Order of two Bloch levels at M in a hexagonal lattice with space group P6/mcc

A particle in the infinite continuum has H = −∇² + V, with

V = 2.5 C₁ − 1.5 C₂
C₁ = cos 2z
C₂ = [cos(3x − 2y) − cos(3x − y) − cos(2x − 3y) + cos(2x + y) + cos(x − 3y) − cos(x + 2y)] cos z

The coordinates are the phases bᵢ·r of the cell's reciprocal basis, so ∇² = ∂x² + ∂x∂y + ∂y² + 0.5∂z², with energies in units of ħ²b₁²/2m. Reciprocal vectors G = (h, j, l) have integer entries, and |G|² = h² + hj + j² + 0.5l².

At Bloch vector k = (1/2, 0, 0), sector A is even under (x, y, z) → (−x, −x + y, z + π), (x, y, −z) and (−x, −y, −z). Sector B is even under (x, y, −z) and (x, x − y, z + π), and odd under (−x, −x + y, z + π). Bound their lowest levels, E_A and E_B, and Δ = E_B − E_A.

Bounds are rounded outwards (lower ones down, upper ones up). Percentages, and bounds on Δ for this V, come from the printed numbers.

Term by term V ≥ −(2.5×1 + 1.5×6) = −11.5, and subdividing the cell proves V ≥ v = −4.19.

Sector A has symmetrized waves of kinetic energy 0.25, 0.75, 1.75, …, of which 13 are needed.

function | kinetic energy t | mean square
f₁ = cos(x/2) | 0.25 | 1/2
f₂ = cos(x/2) cos 2z | 2.25 | 1/4
f₃ = cos(5x/2 − y) cos z − cos(3x/2 + y) cos z | 5.25 | 1/2
f₄ = cos(5x/2 − 2y) cos z − cos(x/2 + 2y) cos z | 5.75 | 1/2
f₅ = cos(5x/2 − 3y) cos z − cos(x/2 − 3y) cos z | 8.25 | 1/2
f₆ = cos(x/2) cos 4z | 8.25 | 1/4
f₇ = cos(5x/2 − y) cos 3z − cos(3x/2 + y) cos 3z | 9.25 | 1/2
f₈ = cos(7x/2 − 2y) cos z − cos(3x/2 + 2y) cos z | 9.75 | 1/2
f₉ = cos(5x/2 − 2y) cos 3z − cos(x/2 + 2y) cos 3z | 9.75 | 1/2
f₁₀ = cos(7x/2 − y) cos z − cos(5x/2 + y) cos z | 10.25 | 1/2
f₁₁ = cos(5x/2 − 3y) cos 3z − cos(x/2 − 3y) cos 3z | 12.25 | 1/2
f₁₂ = cos(7x/2 − 2y) cos 3z − cos(3x/2 + 2y) cos 3z | 13.75 | 1/2
f₁₃ = cos(7x/2 − y) cos 3z − cos(5x/2 + y) cos 3z | 14.25 | 1/2

C₁f₁ = f₂
C₂f₁ = −(1/2) f₃ + (1/2) f₄ − (1/2) f₅ + (1/2) f₈ − (1/2) f₁₀
Vf₁ = 2.5 f₂ + 0.75 f₃ − 0.75 f₄ + 0.75 f₅ − 0.75 f₈ + 0.75 f₁₀
C₁f₂ = (1/2) f₁ + (1/2) f₆
C₂f₂ = −(1/4) f₃ + (1/4) f₄ − (1/4) f₅ − (1/4) f₇ + (1/4) f₈ + (1/4) f₉ − (1/4) f₁₀ − (1/4) f₁₁ + (1/4) f₁₂ − (1/4) f₁₃
Vf₂ = 1.25 f₁ + 0.375 f₃ − 0.375 f₄ + 0.375 f₅ + 1.25 f₆ + 0.375 f₇ − 0.375 f₈ − 0.375 f₉ + 0.375 f₁₀ + 0.375 f₁₁ − 0.375 f₁₂ + 0.375 f₁₃

So f₁ has energy θ = 0.25, and squared couplings (after normalization) w₂ = 2.5²/2 = 3.125, w₃ = 0.75² = 0.5625, w₄ = 0.75² = 0.5625, w₅ = 0.75² = 0.5625, w₈ = 0.75² = 0.5625 and w₁₀ = 0.75² = 0.5625. Orthogonal to f₁ and f₂, H ≥ t + v ≥ 0.75 − 4.19 = −3.44. So E = −3.45 is a lower bound if the Schur complement of H − E on f₁ and f₂ is nonnegative. Each other function lowers that by at most the product of its couplings over t + v − E, which leaves 1/2 × [[a, b], [b, c]], with
a = 3.7 − 0.5625/4.51 − 0.5625/5.01 − 0.5625/7.51 − 0.5625/9.01 − 0.5625/9.51 ≥ 3.266
c = 2.85 − 0.140625/4.51 − 0.140625/5.01 − 0.921875/7.51 − 0.140625/8.51 − 0.28125/9.01 − 0.140625/9.51 − 0.140625/11.51 − 0.140625/13.01 − 0.140625/13.51 ≥ 2.572
|b| = |1.25 − 0.28125/4.51 − 0.28125/5.01 − 0.28125/7.51 − 0.28125/9.01 − 0.28125/9.51| ≤ 1.034
As a > 0 and ac ≥ b², E_A ≥ −3.45. From above, f₁ + u f₂ has energy (0.25 + 2.5 u + 1.125 u²)/(1 + 0.5 u²), and u = −0.82 gives E_A ≤ −0.78.

Sector B starts at t = 0.25, 1.25, 1.75, …, of which 15 are needed.

function | t | mean square
g₁ = sin(x/2) | 0.25 | 1/2
g₂ = sin(x/2) cos 2z | 2.25 | 1/4
g₃ = sin(5x/2 − y) cos z − sin(3x/2 + y) cos z | 5.25 | 1/2
g₄ = sin(5x/2 − 2y) cos z − sin(x/2 + 2y) cos z | 5.75 | 1/2
g₅ = sin(3x/2 − 3y) cos z | 7.25 | 1/4
g₆ = sin(5x/2 − 3y) cos z + sin(x/2 − 3y) cos z | 8.25 | 1/2
g₇ = sin(x/2) cos 4z | 8.25 | 1/4
g₈ = sin(5x/2 − y) cos 3z − sin(3x/2 + y) cos 3z | 9.25 | 1/2
g₉ = sin(7x/2 − 2y) cos z − sin(3x/2 + 2y) cos z | 9.75 | 1/2
g₁₀ = sin(5x/2 − 2y) cos 3z − sin(x/2 + 2y) cos 3z | 9.75 | 1/2
g₁₁ = sin(7x/2 − y) cos z − sin(5x/2 + y) cos z | 10.25 | 1/2
g₁₂ = sin(3x/2 − 3y) cos 3z | 11.25 | 1/4
g₁₃ = sin(5x/2 − 3y) cos 3z + sin(x/2 − 3y) cos 3z | 12.25 | 1/2
g₁₄ = sin(7x/2 − 2y) cos 3z − sin(3x/2 + 2y) cos 3z | 13.75 | 1/2
g₁₅ = sin(7x/2 − y) cos 3z − sin(5x/2 + y) cos 3z | 14.25 | 1/2

C₁g₁ = g₂
C₂g₁ = (1/2) g₃ − (1/2) g₄ + g₅ − (1/2) g₆ + (1/2) g₉ − (1/2) g₁₁
Vg₁ = 2.5 g₂ − 0.75 g₃ + 0.75 g₄ − 1.5 g₅ + 0.75 g₆ − 0.75 g₉ + 0.75 g₁₁
C₁g₂ = (1/2) g₁ + (1/2) g₇
C₂g₂ = (1/4) g₃ − (1/4) g₄ + (1/2) g₅ − (1/4) g₆ + (1/4) g₈ + (1/4) g₉ − (1/4) g₁₀ − (1/4) g₁₁ + (1/2) g₁₂ − (1/4) g₁₃ + (1/4) g₁₄ − (1/4) g₁₅
Vg₂ = 1.25 g₁ − 0.375 g₃ + 0.375 g₄ − 0.75 g₅ + 0.375 g₆ + 1.25 g₇ − 0.375 g₈ − 0.375 g₉ + 0.375 g₁₀ + 0.375 g₁₁ − 0.75 g₁₂ + 0.375 g₁₃ − 0.375 g₁₄ + 0.375 g₁₅

Here θ = 0.25, and w₂ = 2.5²/2 = 3.125, w₃ = 0.75² = 0.5625, w₄ = 0.75² = 0.5625, w₅ = 1.5²/2 = 1.125, w₆ = 0.75² = 0.5625, w₉ = 0.75² = 0.5625 and w₁₁ = 0.75² = 0.5625. Keeping g₁ and g₂, with E = −2.95 below 1.25 − 4.19:
a = 3.2 − 0.5625/4.01 − 0.5625/4.51 − 1.125/6.01 − 0.5625/7.01 − 0.5625/8.51 − 0.5625/9.01 ≥ 2.539
c = 2.6 − 0.140625/4.01 − 0.140625/4.51 − 0.28125/6.01 − 0.921875/7.01 − 0.140625/8.01 − 0.28125/8.51 − 0.140625/9.01 − 0.28125/10.01 − 0.140625/11.01 − 0.140625/12.51 − 0.140625/13.01 ≥ 2.226
|b| = |1.25 − 0.28125/4.01 − 0.28125/4.51 − 0.5625/6.01 − 0.28125/7.01 − 0.28125/8.51 − 0.28125/9.01| ≤ 0.92
As a > 0 and ac ≥ b², E_B ≥ −2.95. From above, g₁ + u g₂ has energy (0.25 + 2.5 u + 1.125 u²)/(1 + 0.5 u²), and u = −0.82 gives E_B ≤ −0.78.

So far −2.17 ≤ Δ ≤ 2.67, which leaves the order open. Now let P project on a sector's n functions of least kinetic energy, listed above or not. Ritz's upper bound ignores the rest. Schur's lower bound keeps the couplings to them, but lowers V to −4.19 among them. Aronszajn's lowers W = V + 4.19 ≥ 0 to WP(PWP)⁻¹PW, and also bounds the second level, which Temple's inequality needs.

sector | n | Ritz (upper) | Schur | Aronszajn | Temple | (upper − best lower)/splitting | time
A | 1 | 0.25 | −3.45 | −3.45 | no bound | 9396% | 5 ms
A | 3 | 0.25 | −3.06 | −2.41 | no bound | 6755% | 5 ms
A | 7 | −0.78 | −1.73 | −1.10 | no bound | 813% | 5 ms
A | 16 | −0.82 | −1.05 | −1.03 | −5.24 | 533% | 7 ms
A | 37 | −0.928 | −0.958 | −0.955 | −1.583 | 69% | 11 ms
A | 83 | −0.9471 | −0.9496 | −0.9495 | −1.0420 | 6.1% | 29 ms
A | 189 | −0.949034 | −0.949069 | −0.949068 | −0.951512 | 0.086% | 0.1 s
A | 270 | −0.9490607 | −0.9490656 | −0.9490655 | −0.9495098 | 0.012% | 0.2 s
B | 1 | 0.25 | −3.10 | −2.95 | no bound | 8126% | 4 ms
B | 3 | 0.25 | −3.10 | −2.42 | no bound | 6780% | 5 ms
B | 7 | −0.78 | −1.59 | −1.15 | no bound | 940% | 5 ms
B | 16 | −0.82 | −1.13 | −1.09 | −2.31 | 686% | 7 ms
B | 36 | −0.957 | −1.003 | −0.998 | −1.263 | 104% | 11 ms
B | 80 | −0.9861 | −0.9890 | −0.9889 | −1.0239 | 7.1% | 26 ms
B | 176 | −0.988374 | −0.988454 | −0.988452 | −0.990158 | 0.20% | 0.1 s
B | 269 | −0.9884395 | −0.9884457 | −0.9884456 | −0.9886301 | 0.015% | 0.2 s

Hence −0.0393849 ≤ Δ ≤ −0.0393740, and B is lower. The table's percentages take the splitting as 0.03937945. Among all the levels at this k (uncertified), E_A is band 2 and E_B is band 1.

First-order perturbation theory gives Δ = 0, missing the splitting. Second order gives 0.25 − 3.125/2 − 0.5625/5 − 0.5625/5.5 − 0.5625/8 − 0.5625/9.5 − 0.5625/10 ≈ −1.71305 for A, which is provably too low, by about 1940% of |Δ|. For B it gives 0.25 − 3.125/2 − 0.5625/5 − 0.5625/5.5 − 1.125/7 − 0.5625/8 − 0.5625/9.5 − 0.5625/10 ≈ −1.87376, which is provably too low, by about 2248% of |Δ|.

With λV in place of V, the two unrounded second-order sums predict Δ ≈ −0.1607 λ².

λ | predicted | certified Δ
−1 | −0.161 | [−0.0877, −0.0874]
0.25 | −0.0100 | [−0.00668, −0.00667]
0.5 | −0.0402 | [−0.0179, −0.0178]
1 | −0.161 | [−0.0394, −0.0393]
2 | −0.643 | [−0.0758, −0.0754]
4 | −2.57 | [−0.109, −0.100]